Blume–Emery–Griffiths model on the kagome lattice, with J₁, J₂, J₃, J₃′, K₁ and D

The infinite kagome lattice consists of the integer points (x, y) with x and y not both even, with metric R² = x² + xy + y². Each site has a spin S = 0 or ±1, and H = Σ J SᵢSⱼ + Σ K Sᵢ²Sⱼ² + Σ D Sᵢ², counting each pair once, with couplings labelled by symmetry class.

class | R² | example | pairs per site
1 | 1 | (1,0) to (0,1) | 2
2 | 3 | (−1,0) to (0,1) | 2
3 | 4 | (0,1) to (2,1), a site at its midpoint | 2
3′ | 4 | (−1,0) to (1,0), no site at its midpoint | 1

Bound the ground-state energy per site, E₀, for (J₁, J₂, J₃, J₃′, K₁, D) = (4, −3, −1, 1, −1, −1), (5, −1, −3, 4, −3, 8) and (8, 2, −5, 7, −4, 18).

With spatial averages Q = ⟨S²⟩, C = ⟨SᵢSⱼ⟩ and X = ⟨Sᵢ²Sⱼ²⟩, the energy per site is E = 2J₁C₁ + 2J₂C₂ + 2J₃C₃ + J₃′C₃′ + 2K₁X₁ + DQ. An inequality that holds in every state of a small cluster can be averaged over all the cluster's symmetry images. That makes it a linear constraint on these moments in any configuration, periodic or not. Below, a, b, c, … are the values on a cluster's sites, in order, and brackets give the classes of their pairs. Each step adds a constraint that the last optimum violates, and minimizes E again. The steps were picked from a wider search, with the final certificate known.

For (4, −3, −1, 1, −1, −1), E = −Q + 8C₁ − 6C₂ − 2C₃ + C₃′ − 2X₁. Term by term, E ≥ −20 at the moments (Q, C₁, C₂, C₃, C₃′, X₁) = (1, −1, 1, 1, −1, 1).
On the right triangle a (1,0), b (0,1), c (2,1) [ab in class 1; ac in 2; bc in 3], the integer N = 2a+b−3c has ⟨N⟩ = 0 and ⟨N²⟩ = 14Q + 4C₁ − 12C₂ − 6C₃, so N(N−1) ≥ 0 gives L₁ = 7Q + 2C₁ − 6C₂ − 3C₃ ≥ 0. It was −4 at the last optimum; now linear programming gives E ≥ −52/3 at (1, −1, 1, −1/3, −1, 1).
On the sites of L₁, a² + b² + ab − ac − bc − a²b² ≥ 0 in all 3³ states, so L₂ = 2Q + C₁ − C₂ − C₃ − X₁ ≥ 0. It was −2/3; now E ≥ −16 at (1, −1, 1, −1/3, −1, 1/3).
On (1,0), (0,1) [in class 1], −a² − b² + a²b² ≥ −1 in all 3² states, so L₃ = 1 − 2Q + X₁ ≥ 0. It was −2/3, but (1, −1, 1, −1, −1, 1) still reaches −16.
On the straight row a (0,1), b (1,1), c (2,1) [ab, bc in 1; ac in 3], a² + 2b² + c² + 2ab + 2ac + 2bc − a²b² − b²c² ≥ 0 in all 3³ states, so L₄ = 2Q + 2C₁ + C₃ − X₁ ≥ 0. It was −2; now E ≥ −12 at (1, −1/3, 1, −1/3, −1, 1).
On (1,0), (3,0), (1,2) [ac, bc in 3; ab in 3′], ab + ac + bc ≥ −1 in all 3³ states, so L₅ = 1 + 2C₃ + C₃′ ≥ 0. It was −2/3; now E ≥ −34/3 at (1, −1/3, 1, −1/3, −1/3, 1).
The certificate is E + 34/3 = (16/3)L₂ + (14/3)L₃ + (4/3)L₄ + L₅ + 5(1 − Q) + (2/3)(1 − C₂), in which no term is negative. From above, a search of periodic cells suggests S = −1 where x − y ≡ 0 mod 3; otherwise S = +1 (9-site √3×√3 cell). Per cell SᵢSⱼ sums to −6 over 18, 18 over 18, −6 over 18 and −3 over 9 pairs, which matches the optimum, so E₀ = −34/3.
Relative to the ordering energy (a uniformly random configuration’s energy minus this one’s), −14/9 + 34/3 = 88/9, the gap went 89%, 61%, 48%, 48%, 6.8%, 0, and dropping one constraint reopens it to 48% (L₂), 39% (L₃), 27% (L₄) or 6.8% (L₅). For general couplings the multipliers are (2J₁ − 4J₃ + 4J₃′)/3 on L₂, (4J₁ − 2J₃ + 2J₃′ + 6K₁)/3 on L₃, (2J₁ + 2J₃ − 2J₃′)/3 on L₄, J₃′ on L₅, −4K₁ − D on (1 − Q) and (4J₃ − 2J₁ − 6J₂ − 4J₃′)/3 on (1 − C₂). Varying D alone, the proof holds for D ≤ 4.

For (5, −1, −3, 4, −3, 8), E = 8Q + 10C₁ − 2C₂ − 6C₃ + 4C₃′ − 6X₁. With L₁ to L₅, E ≥ −16 at (1, −1, −1, 1, −1, 1).
On the sites of L₅, (2c−a−b)(2c−a−b−1) ≥ 0 gives L₆ = 3Q − 4C₃ + C₃′ ≥ 0. It was −2; now E ≥ −12 at (1, −3/4, −1/4, 1/2, −1, 1).
On (1,0), (0,1), (1,1) [all pairs in class 1], 2a² + 2b² + 2c² + 3ab + 3ac + 3bc − a²b² − a²c² − b²c² ≥ 0 in all 3³ states, so L₇ = 2Q + 3C₁ − X₁ ≥ 0. It was −5/4; now E ≥ −26/3 at (1, −1/3, 1/6, 1/2, −1, 1).
On the sites of L₅, ab − ac − bc ≥ −1 in all 3³ states, so L₈ = 1 − 2C₃ + C₃′ ≥ 0. It was −1; now E ≥ −20/3 at (1, −1/3, 2/3, 0, −1, 1).
On a (1,−1), b (1,0), c (−1,1), d (0,1), e (1,1), add these lines, whose means follow the arrows:
  a² + b² + c² + d² → 4Q
  bd + be + de − (ab + cd) → C₁
  −(ad + bc) → −2C₂
  −(ae + ce) → −2C₃
  ac → C₃′
  −(a²b² + c²d²) → −2X₁
Over 3⁵ states the least sum is 0, so L₉ = 4Q + C₁ − 2C₂ − 2C₃ + C₃′ − 2X₁ ≥ 0. It was −2/3; now E ≥ −6 at (1, −1/3, 1/3, 0, −1, 1).
The certificate is E + 6 = 3L₇ + 2L₈ + L₉ + 2(1 − Q) + (1 + C₃′) + (1 − X₁). Take S = −1 at (1,0), (0,1), (2,1), (3,1), (1,2), (3,3); otherwise S = +1, with periods (4,0), (0,4) (12-site 2×2 cell). Per cell SᵢSⱼ sums to −8 over 24, 8 over 24, 0 over 24 and −12 over 12 pairs, which matches the optimum, so E₀ = −6.
Relative to the ordering energy, 8/3 + 6 = 26/3, the gap went 115%, 69%, 31%, 7.7%, 0, and dropping one constraint reopens it to 23% (L₇), 23% (L₈) or 7.7% (L₉). The simpler choice of S = −1 where 2x + y ≡ 1 mod 4; otherwise S = +1 (6-site cell) has moments (1, −1/3, 1/3, 1/3, −1/3, 1), so the certificate's nonzero term is 1 + C₃′ = 2/3, and it lies 2/3 above the lower bound.

For (8, 2, −5, 7, −4, 18), E = 18Q + 16C₁ + 4C₂ − 10C₃ + 7C₃′ − 8X₁. With L₁ to L₉, E ≥ −137/13 at (5/13, 1/13, −1, 1/13, −11/13, 1).
On the sites of L₃, a² + b² − 2a²b² ≥ 0 in all 3² states, so L₁₀ = Q − X₁ ≥ 0. It was −8/13; now E ≥ −85/9 at (1/3, −1/9, −1, 0, −1, 1/3).
On a (1,0), b (3,0), c (1,1), d (1,2) [ac, cd in 1; ad, bd in 3; ab in 3′], a² + c² + d² + ab − ad − bd − a²c² − c²d² ≥ 0 in all 3⁴ states, so L₁₁ = 3Q − 2C₃ + C₃′ − 2X₁ ≥ 0. It was −2/3; now E ≥ −77/9 at (1/3, −2/9, −1, 0, −1, 0).
On the sites of L₃, ab + a²b² ≥ 0 in all 3² states, so L₁₂ = C₁ + X₁ ≥ 0. It was −2/9; now E ≥ −8 at (1/2, −1/4, −1, 0, −1, 1/4).
On the regular hexagon a (0,−1), b (1,−1), c (−1,0), d (1,0), e (−1,1), f (0,1), add:
  a² + b² + c² + d² + e² + f² → 6Q
  2(ab + ac + bd + ce + df + ef) → 12C₁
  2(ad + ae + bc + bf + cf + de) → 12C₂
  2(af + be + cd) → 6C₃′
Over 3⁶ states the least sum is 0, so L₁₃ = Q + 2C₁ + 2C₂ + C₃′ ≥ 0. It was −3; now E ≥ −17/9 at (5/9, −7/27, 4/27, 1/3, −1/3, 1/3).
On a cluster of 8 sites, optimized weights (not listed), checked on all 3⁸ states, give L₁₄ = 34Q + 19C₁ + 8C₂ − 24C₃ + 16C₃′ − 13X₁ ≥ 0. It was −68/27; now E ≥ −17/13 at (11/13, −4/13, −5/13, 10/13, 7/13, 10/13).
The certificate is E + 17/13 = (41/13)L₇ + (17/13)L₈ + (12/13)L₁₁ + (14/13)L₁₃ + (3/13)L₁₄. Take S = 0 at (1,0), (0,1), (1,1), (0,7); S = −1 at (1,−2), (1,−1), (3,−1), (−1,0), (7,0), (2,1), (3,1), (4,1), (5,1), (7,1), (−1,2), (−2,3), (0,3), (2,3), (1,5), (1,7); otherwise S = +1, with periods (4,4), (−4,8) (36-site 2√3×2√3 cell). Per cell SᵢSⱼ sums to −23 over 72, 4 over 72, 24 over 72 and −12 over 36 pairs, and the moments are (8/9, −23/72, 1/18, 1/3, −1/3, 59/72), so −17/13 ≤ E₀ ≤ −10/9. The gap, (12/13)·(1/36) + (14/13)·(1/36) + (3/13)·(11/18) = 23/117, comes from L₁₁ = 1/36, L₁₃ = 1/36 and L₁₄ = 11/18. The search did not close it.
Relative to the ordering energy, 76/9 + 10/9 = 86/9, the gap went 99%, 87%, 78%, 72%, 8.1%, 2.1%, and dropping one constraint widens it to 19% (L₇), 3.2% (L₈), 3.0% (L₁₁), 13% (L₁₃) or 8.1% (L₁₄). The simpler choice of S = −1 at (1,0), (0,1), (2,1), (3,1), (1,2), (3,3); otherwise S = +1, with periods (4,0), (0,4) (12-site 2×2 cell) has moments (1, −1/3, 1/3, 0, −1, 1), so the certificate's nonzero term is L₁₄ = 4/3, and it lies (3/13)·(4/3) = 4/13 above the lower bound.

The searches whose results were kept took 0.7 s.